Casimir bounds for spins 1 on a ring of 3 diamonds

All 9 sites have spin s = 1. H = Σ J Sᵢ·Sⱼ over 15 bonds:
J = 1 on 1–2, 1–3, 1–8, 1–9, 2–3, 2–4, 3–4, 4–5, 4–6, 5–6, 5–7, 6–7, 7–8, 7–9, 8–9
Bound E₀, the lowest of its 19,683 energies, by splitting H into solvable pieces.

Bounds are rounded outwards (lower ones down, upper ones up). Gaps, the slack and its shares come from the printed numbers.

If H is a sum of pieces, E₀ is at least the sum of their lowest eigenvalues. S(A) sums the spins on the sites A, so S(A)² = Σ s(s+1) + 2Σ Sᵢ·Sⱼ. Two such spins of sizes a and b, coupled to c (written a ⊗ b → c), have S(A)·S(B) = [c(c+1) − a(a+1) − b(b+1)]/2. Images are under the 48 symmetries generated by (8 9), (5 6), (2 3), (2 8)(3 9)(4 7) and (1 4)(5 8)(6 9).

Minimizing each bond, E₀ ≥ −15×1×(1 + 1) = −30. That would need S₁·S(2,3,8,9) = −4×2 = −8, below its minimum −5.

A star is a site with some of its neighbours. A linear program shares the couplings among stars:
  0.5 S₁·S(2,3,8,9) ≥ −0.5×1×(4 + 1) = −2.5; likewise S₄·S(2,3,5,6) and S₇·S(5,6,8,9)
  0.5 S₂·S(1,3,4) ≥ −0.5×1×(3 + 1) = −2; likewise S₃·S(1,2,4), S₅·S(4,6,7), S₆·S(4,5,7), S₈·S(1,7,9) and S₉·S(1,7,8)
Pairs in several pieces get their full J: 2×0.5 = 1 on 1–2, 2–3 (and pairs equivalent by symmetry). So E₀ ≥ −3×2.5 − 6×2 = −19.5. No weights do better: ⟨Sᵢ·Sⱼ⟩ = −1.25 on 1–2, 1–3, 1–8, 1–9, 2–4, 3–4, 4–5, 4–6, 5–7, 6–7, 7–8, 7–9; −1.5 on 2–3, 5–6, 8–9 obeys all such inequalities at this energy. But it makes S(1,2,3)² = 6 + 2×(−2×1.25 − 1.5) = −2, below its minimum 0.

Adding triangles:
  0.5 S₁·S(2,3,8,9) ≥ −0.5×1×(4 + 1) = −2.5; likewise S₄·S(2,3,5,6) and S₇·S(5,6,8,9)
  0.25 S(1,2,3)² ≥ 0; likewise S(1,8,9)², S(2,3,4)², S(4,5,6)², S(5,6,7)² and S(7,8,9)²
Pairs in several pieces get their full J: 2×0.5 = 1 on 1–2, 2–3 (and pairs equivalent by symmetry). Subtract the squares' s(s+1) terms, 4.5×2 = 9. So E₀ ≥ −3×2.5 − 9 = −16.5. Bicliques such as S(1,4)·S(2,3) gain nothing.

S(A)², S(B)² and S(A)·S(B) commute, so mixed pieces are solvable too, bonded or not:
  (15/61) S₁·S(2,3,5,6,8,9) + (3/122) S(2,3,5,6,8,9)² is least at 1 ⊗ 5 → 4: (15/61)×(−6) + (3/122)×30 = −45/61 [3 images]
  −(15/61) S(2,3)·S(5…9) + (5/61) S(2,3)² + (5/61) S(5…9)² is least at 2 ⊗ 3 → 5: −(15/61)×6 + (5/61)×6 + (5/61)×12 = 0 [3 images]
  (36/61) S₁·S(2,3,8,9) + (11/122) S(2,3,8,9)² is least at 1 ⊗ 3 → 2: (36/61)×(−4) + (11/122)×12 = −78/61 [3 images]
Pairs in several pieces get their full J: 36/61 + 15/61 + 10/61 = 1 on 1–2; 15/61 − 15/61 = 0 on 1–5; 2×11/61 + 3×10/61 + 3×3/61 = 1 on 2–3; 11/61 + 10/61 + 3×3/61 − 2×15/61 = 0 on 2–5 (and pairs equivalent by symmetry). Subtract the squares' s(s+1) terms, (198/61)×2 = 396/61. So E₀ ≥ −3×45/61 − 3×78/61 − 396/61 = −765/61.

Any state's mean energy bounds E₀ from above. A collinear state with 2, 3, 5, 6, 8, 9 down frustrates 2–3, 5–6, 8–9 and gives −12×1 + 3×1 = −9. In a coupled state Sᵢ acts as gᵢS(A) (projection theorem), with g = 1 at first. Joining A to B adds the energy K times the product S(A)·S(B), where K = Σ J gᵢgⱼ over the bonds between them:
  Align S(1,4) to 2: g = 1/2.
  Align S(2,3) to 2: g = 1/2, inner bonds 1×1 = 1.
  Align S(5,9) to 2: g = 1/2.
  Align S(6,8) to 2: g = 1/2.
  S(5,9) with S(6,8), 2 ⊗ 2 → 3: product (12 − 6 − 6)/2 = 0, K = 2×1×(1/2)×(1/2) = 0.5, energy 0; g scales by 1/2 and 1/2.
  S(5,6,8,9) with S₇, 3 ⊗ 1 → 2: product (6 − 12 − 2)/2 = −4, K = 4×1×(1/4) = 1, energy −4; g scales by (12 − 4)/6 = 4/3 and −1/3.
  S(2,3) with S(5…9), 2 ⊗ 2 → 4: product (20 − 6 − 6)/2 = 4, K = 0, energy 0; g scales by 1/2 and 1/2.
  S(1,4) with S(2,3,5…9), 2 ⊗ 4 → 2: product (6 − 6 − 20)/2 = −10, K = 4×1×(1/4)×(1/2) + 4×1×(1/6)×(1/2) = 5/6, energy −25/3.
So E₀ ≤ 1 − 4 − 25/3 = −34/3, with S = 2.

method | certified E₀ | relative gap to −11.747
15 bonds | ≥ −30.000 | 155%
+ 57 stars | ≥ −19.500 | 66%
+ 6 triangles | ≥ −16.500 | 40%
+ 3 bicliques | ≥ −16.500 | 40%
9 pieces as above | ≥ −12.541 | 6.8%
SDP, ⟨O†O⟩ ≥ 0 for O linear in the spins (5 moments, <0.1 s) | ≥ −18.001 | 53%
SDP, O quadratic (52 moments, <0.1 s) | ≥ −12.241 | 4.2%
collinear | ≤ −9.000 | 23%
coupled | ≤ −11.333 | 3.5%
diagonalization (blocks ≤ 750, 0.3 s) | −11.748 to −11.747 | 0

Uncertified ⟨Sᵢ·Sⱼ⟩, averaged over images, in the ground state (coupled state in brackets): −1.229 (−1.028) on 1–2, 1.000 (0.333) on 2–3. The last split's slack, −11.747 + 12.541 = 0.794, divides among its pieces by how far their means in that state (from unrounded correlations) exceed their minima:
piece | mean | minimum | share with images
(36/61) S₁·S(2,3,8,9) + (11/122) S(2,3,8,9)² | −1.141 | −78/61 | 52%
(15/61) S₁·S(2,3,5,6,8,9) + (3/122) S(2,3,5,6,8,9)² | −0.636 | −45/61 | 38%
−(15/61) S(2,3)·S(5…9) + (5/61) S(2,3)² + (5/61) S(5…9)² | 0.025 | 0 | 9%
Rounding makes the shares total 99%.

Diagonalization finds S = 3 for the ground state, not the coupled state's 2. It puts other total spins, led by 2, above −11.714, so at least 0.033 higher.